Casimir bounds for Ni₈Cu₅ as a 13-site fragment of the triangular lattice

Sites 1, 4, 5, 6, 12 are Cu²⁺ (s = 1/2); sites 2, 3, 7…11, 13 are Ni²⁺ (s = 1). H = Σ J Sᵢ·Sⱼ over 19 bonds (model values, cm⁻¹):
J = 60 on 1–2, 2–5, 3–4, 3–6, 5–7, 5–8, 6–9, 6–10, 8–12, 9–12, 11–12, 12–13
J = 4 on 7–8, 7–11, 8–9, 8–11, 9–10, 9–13, 10–13
Bound E₀, the lowest of its 209,952 energies, by splitting H into solvable pieces.

Bounds are rounded outwards (lower ones down, upper ones up). Gaps, the slack and its shares come from the printed numbers.

If H is a sum of pieces, E₀ is at least the sum of their lowest eigenvalues. S(A) sums the spins on the sites A, so S(A)² = Σ s(s+1) + 2Σ Sᵢ·Sⱼ. Two such spins of sizes a and b, coupled to c (written a ⊗ b → c), have S(A)·S(B) = [c(c+1) − a(a+1) − b(b+1)]/2. Images are under (1 4)(2 3)(5 6)(7 10)(8 9)(11 13).

Minimizing each bond, E₀ ≥ −12×60×(1/2)×(1 + 1) − 7×4×1×(1 + 1) = −776. That would need S₈·S(5,7,9,11,12) = −2×1 − 3×2 = −8, below its minimum −5.

A star is a site with some of its neighbours. A linear program shares the couplings among stars:
  2 S₈·S(7,9,11,12) ≥ −2×1×(7/2 + 1) = −9; likewise S₉·S(8,10,12,13)
  58 S₁₂·S(8,9,11,13) ≥ −58×(1/2)×(4 + 1) = −145
  60 S₅·S(2,7,8) ≥ −60×(1/2)×(3 + 1) = −120; likewise S₆·S(3,9,10)
  2 S₁₁·S(7,8,12) ≥ −2×1×(5/2 + 1) = −7; likewise S₁₃·S(9,10,12)
  2 S₇·S(8,11) ≥ −2×1×(2 + 1) = −6; likewise S₁₀·S(9,13)
  60 S₁·S₂ ≥ −60×(1/2)×(1 + 1) = −60; likewise S₃·S₄
Pairs in several pieces get their full J: 2×2 = 4 on 7–8, 7–11, 8–9, 8–11; 58 + 2 = 60 on 8–12, 11–12 (and pairs equivalent by symmetry). So E₀ ≥ −2×9 − 145 − 2×120 − 2×7 − 2×6 − 2×60 = −549. No weights do better: ⟨Sᵢ·Sⱼ⟩ = −1 on 1–2, 2–5, 3–4, 3–6, 7–8, 8–11, 9–10, 9–13; −0.5 on 5–7, 5–8, 6–9, 6–10, 11–12, 12–13; −2 on 7–11, 10–13; −1.75 on 8–9; −0.75 on 8–12, 9–12 obeys all such inequalities at this energy. But it makes S(8,9,12)² = 4.75 + 2×(−1.75 − 2×0.75) = −1.75, below its minimum 0.75.

Adding triangles:
  52 S₁₂·S(8,9,11,13) ≥ −52×(1/2)×(4 + 1) = −130
  60 S₅·S(2,7,8) ≥ −60×(1/2)×(3 + 1) = −120; likewise S₆·S(3,9,10)
  4 S₁₂·S(8,11,13) ≥ −4×(1/2)×(3 + 1) = −8; likewise S₁₂·S(9,11,13)
  2 S(7,8,11)² ≥ 0; likewise S(9,10,13)²
  2 S(8,9,12)² ≥ 2×(1/2)×(3/2) = 1.5
  60 S₁·S₂ ≥ −60×(1/2)×(1 + 1) = −60; likewise S₃·S₄
Pairs in several pieces get their full J: 52 + 2×4 = 60 on 8–12, 11–12 (and pairs equivalent by symmetry). Subtract the squares' s(s+1) terms, 2×0.75 + 16×2 = 33.5. So E₀ ≥ −130 − 2×120 − 2×8 + 1.5 − 2×60 − 33.5 = −538. Bicliques such as S(5,11)·S(7,8) gain nothing.

S(A)², S(B)² and S(A)·S(B) commute, so mixed pieces are solvable too, bonded or not:
  60 S₁₂·S(8,9,11,13) + 3.8 S(8,9,11,13)² is least at 1/2 ⊗ 3 → 5/2: 60×(−2) + 3.8×12 = −74.4
  60 S₅·S(2,7,8) + 5 S(2,7,8)² is least at 1/2 ⊗ 3 → 5/2: 60×(−2) + 5×12 = −60 [2 images]
  −3.6 S(8,11)·S(9,13) + 1.2 S(8,11)² + 1.2 S(9,13)² is least at 2 ⊗ 2 → 4: −3.6×4 + 1.2×6 + 1.2×6 = 0
  −6 S₈·S(7,11) + 2 S(7,11)² is least at 1 ⊗ 1 → 2: −6×1 + 2×2 = −2 [2 images]
  60 S₁·S₂ ≥ −60×(1/2)×(1 + 1) = −60; likewise S₃·S₄
  −10 S₂·S₇ ≥ −10×1×1 = −10; likewise S₃·S₁₀
  −10 S₂·S₈ ≥ −10×1×1 = −10; likewise S₃·S₉
  −4 S₈·S₁₃ ≥ −4×1×1 = −4; likewise S₉·S₁₁
  −4 S₁₁·S₁₃ ≥ −4×1×1 = −4
Pairs in several pieces get their full J: 10 − 10 = 0 on 2–7, 2–8; 10 − 6 = 4 on 7–8; 7.6 − 3.6 = 4 on 8–9; 7.6 + 2.4 − 6 = 4 on 8–11; 7.6 − 3.6 − 4 = 0 on 8–13, 11–13 (and pairs equivalent by symmetry). Subtract the squares' s(s+1) terms, 58×2 = 116. So E₀ ≥ −74.4 − 2×60 − 2×2 − 2×60 − 2×10 − 2×10 − 2×4 − 4 − 116 = −486.4.

Any state's mean energy bounds E₀ from above. A collinear state with 2, 3, 7…11, 13 down frustrates 7–8, 7–11, 8–9, 8–11, 9–10, 9–13, 10–13 and gives −12×30 + 7×4 = −332. In a coupled state Sᵢ acts as gᵢS(A) (projection theorem), with g = 1 at first. Joining A to B adds the energy K times the product S(A)·S(B), where K = Σ J gᵢgⱼ over the bonds between them:
  Align S(7,8) to 2: g = 1/2, inner bonds 4×1 = 4.
  Align S(9,10) to 2: g = 1/2, inner bonds 4×1 = 4.
  Align S(11,13) to 2: g = 1/2.
  S₁ with S₂, 1/2 ⊗ 1 → 1/2: product (0.75 − 0.75 − 2)/2 = −1, K = 60, energy −60; g scales by (0.75 − 1)/0.75 = −1/3 and 4/3.
  S₃ with S₄, 1 ⊗ 1/2 → 1/2: product (0.75 − 2 − 0.75)/2 = −1, K = 60, energy −60; g scales by (2 − 1)/0.75 = 4/3 and −1/3.
  S(3,4) with S(9,10), 1/2 ⊗ 2 → 5/2: product (8.75 − 0.75 − 6)/2 = 1, K = 0, energy 0; g scales by (0.75 + 1)/8.75 = 1/5 and 4/5.
  S(1,2) with S(7,8), 1/2 ⊗ 2 → 5/2: product (8.75 − 0.75 − 6)/2 = 1, K = 0, energy 0; g scales by (0.75 + 1)/8.75 = 1/5 and 4/5.
  S(3,4,9,10) with S₆, 5/2 ⊗ 1/2 → 2: product (6 − 8.75 − 0.75)/2 = −1.75, K = 60×(4/15) + 2×60×(2/5) = 64, energy −112; g scales by (8.75 − 1.75)/6 = 7/6 and −1/6.
  S(3,4,6,9,10) with S(11,13), 2 ⊗ 2 → 4: product (20 − 6 − 6)/2 = 4, K = 2×4×(7/15)×(1/2) = 28/15, energy 112/15; g scales by 1/2 and 1/2.
  S(1,2,7,8) with S₅, 5/2 ⊗ 1/2 → 2: product (6 − 8.75 − 0.75)/2 = −1.75, K = 60×(4/15) + 2×60×(2/5) = 64, energy −112; g scales by (8.75 − 1.75)/6 = 7/6 and −1/6.
  S(1,2,5,7,8) with S(3,4,6,9,10,11,13), 2 ⊗ 4 → 6: product (42 − 6 − 20)/2 = 8, K = 2×4×(1/4)×(7/15) + 4×(7/30)×(7/15) = 308/225, energy 2464/225; g scales by (6 + 8)/42 = 1/3 and 2/3.
  S(1…11,13) with S₁₂, 6 ⊗ 1/2 → 11/2: product (35.75 − 42 − 0.75)/2 = −3.5, K = 2×60×(7/45) + 2×60×(1/6) = 116/3, energy −406/3.
So E₀ ≤ 2×4 − 2×60 − 2×112 + 112/15 + 2464/225 − 406/3 < −452.91, with S = 11/2.

method | certified E₀ | relative gap to −469.41
19 bonds | ≥ −776.00 | 65%
+ 89 stars | ≥ −549.00 | 17%
+ 7 triangles | ≥ −538.00 | 15%
+ 6 bicliques | ≥ −538.00 | 15%
15 pieces as above | ≥ −486.40 | 3.6%
best mixed pieces found on pairs, ≤ 6 connected sites, stars or bicliques (0.6 s) | ≥ −486.26 | 3.6%
SDP, ⟨O†O⟩ ≥ 0 for O linear in the spins (42 moments, <0.1 s) | ≥ −825.82 | 76%
SDP, O quadratic (1417 moments, 2 s) | ≥ −471.64 | 0.48%
collinear | ≤ −332.00 | 29%
coupled | ≤ −452.91 | 3.5%
matrix-product state (40 multiplets kept, S = 11/2, 1 s) | ≤ −469.41 | 0

Uncertified ⟨Sᵢ·Sⱼ⟩, averaged over images, in the matrix-product state (coupled state in brackets): −0.978 (−1.000) on 1–2, −0.599 (−0.467) on 2–5, −0.687 (−0.700) on 5–7, −0.637 (−0.700) on 5–8, 0.975 (1.000) on 7–8, 0.909 (0.933) on 7–11, 0.905 (0.871) on 8–9, 0.949 (0.933) on 8–11, −0.597 (−0.544) on 8–12, −0.634 (−0.583) on 11–12. The last split's slack, −469.41 + 486.4 = 16.99, divides among its pieces by how far their means in that state (from unrounded correlations) exceed their minima:
piece | mean | minimum | share with images
−10 S₂·S₈ | −7.72 | −10 | 27%
−6 S₈·S(7,11) + 2 S(7,11)² | 0.1 | −2 | 25%
−10 S₂·S₇ | −8.04 | −10 | 23%
60 S₁·S₂ | −58.67 | −60 | 16%
60 S₁₂·S(8,9,11,13) + 3.8 S(8,9,11,13)² | −73.91 | −74.4 | 3%
−3.6 S(8,11)·S(9,13) + 1.2 S(8,11)² + 1.2 S(9,13)² | 0.43 | 0 | 3%
60 S₅·S(2,7,8) + 5 S(2,7,8)² | −59.81 | −60 | 2%
−4 S₈·S₁₃ | −3.82 | −4 | 2%
−4 S₁₁·S₁₃ | −3.999 | −4 | <0.5%
Rounding makes the shares total 101%.